Ground state of 15 particles with the Riesz repulsion 1/r² on a ring torus

15 identical classical particles lie on the torus (ρ − 1.25)² + z² = 1 (ρ is the distance from the z axis). Each of the 105 pairs adds v = 1/r², with r the straight-line distance. Enclose the lowest energy E₀ over all configurations.

Bounds are rounded outwards (lower ones down, upper ones up). Gaps come from the printed bounds.

The tangent in r² at r = 3.29 gives v ≥ 0.18477 − 0.0085353r² (rounded outwards). All points lie in a ball of squared radius 5.0625, so Σ_pairs r² ≤ 1139.0625, and E₀ ≥ 9.67. A regular 15-gon at ρ = 2.25 has the distances 0.936, 1.83, 2.645, 3.344, 3.897, 4.28, 4.475. Unrounded, they give v = 1.1424, 0.29850, 0.14293, 0.089419, 0.065844, 0.054596, 0.049928, so E₀ ≤ 27.66.

The best of 600 numerical descents (point group D5h), with its particles grouped by place on the meridian, and with distances and energies from the unrounded positions:
particles | ρ | z | azimuths φ (°) | nearest r | Σv within
5 | 1.719 | 0.883 | 0 72 144 216 288 | 1.594 | 1.6922
5 | 2.25 | 0 | 36 108 180 252 324 | 1.594 | 0.9877
5 | 1.719 | −0.883 | 0 72 144 216 288 | 1.594 | 1.6922
Pairs between rows add 5.1342 (1 with 2), 3.7146 (1 with 3), 5.1342 (2 with 3). The total, verified and rounded up, gives E₀ ≤ 18.3551.

Let K(x, x′) = Σ_m K_m(s, s′) cos m(φ − φ′), s being the place on the meridian. If each K_m is a positive semidefinite form in a few functions of s, then Σ_ij K, with i = j included, is a sum of squares. Subtracting it and sharing the one-body terms among the pairs gives E₀ ≥ 105 min [v − 2K(x, x′) + W(x) + W(x′)] with W = −K(x, x)/14. With functions adapted to the trial configuration above, a semidefinite program picks K at sampled positions, and the minimum is then bounded rigorously on small cells that cover all positions. Its dual, the relaxed optimum, is a pair distribution that no configuration need have. The table gives its (uncertified) particle count and mean z in zones cut midway between the rows above. Gaps are relative to 15a|v′(a)| = 11.9, with a = 1.59 the median nearest distance.
functions for m = 0, 1, … | relaxed optimum | lower bound | gap | seconds
4 2 1 | 0.04 at 0.76, 14.92 at 0.01, 0.04 at −0.7 | 13.52 | 41% | 5.4
6 3 2 1 | 5.6 at 0.62, 3.97 at −0.06, 5.43 at −0.6 | 16.40 | 16% | 5.6
7 5 3 3 2 1 1 | 6.04 at 0.77, 3.2 at −0.05, 5.76 at −0.78 | 18.177 | 1.5% | 7.3
10 7 6 5 4 3 3 2 1 1 | 4.9 at 0.86, 5.27 at −0.01, 4.83 at −0.87 | 18.3357 | 0.16% | 8.1
13 11 9 8 7 6 5 5 4 3 2 1 1 | 4.96 at 0.88, 5.07 at ≈0, 4.97 at −0.88 | 18.3461 | 0.076% | 18

A harmonic costs nothing on a thin ring where its own sum vanishes. On the trial's first row of 5, the unrounded angles give Σ_ij cos m(φ − φ′) = 0, 0, 0, 0, 25, 0, 0, 0, 0, 25, 0, 0 for m = 1 to 12. Most of the best kernel's gap of 0.0090 is lost in passing from sampled positions to whole cells.

In all, 18.3461 ≤ E₀ ≤ 18.3551, a gap of 0.076% against the tangent's 73%.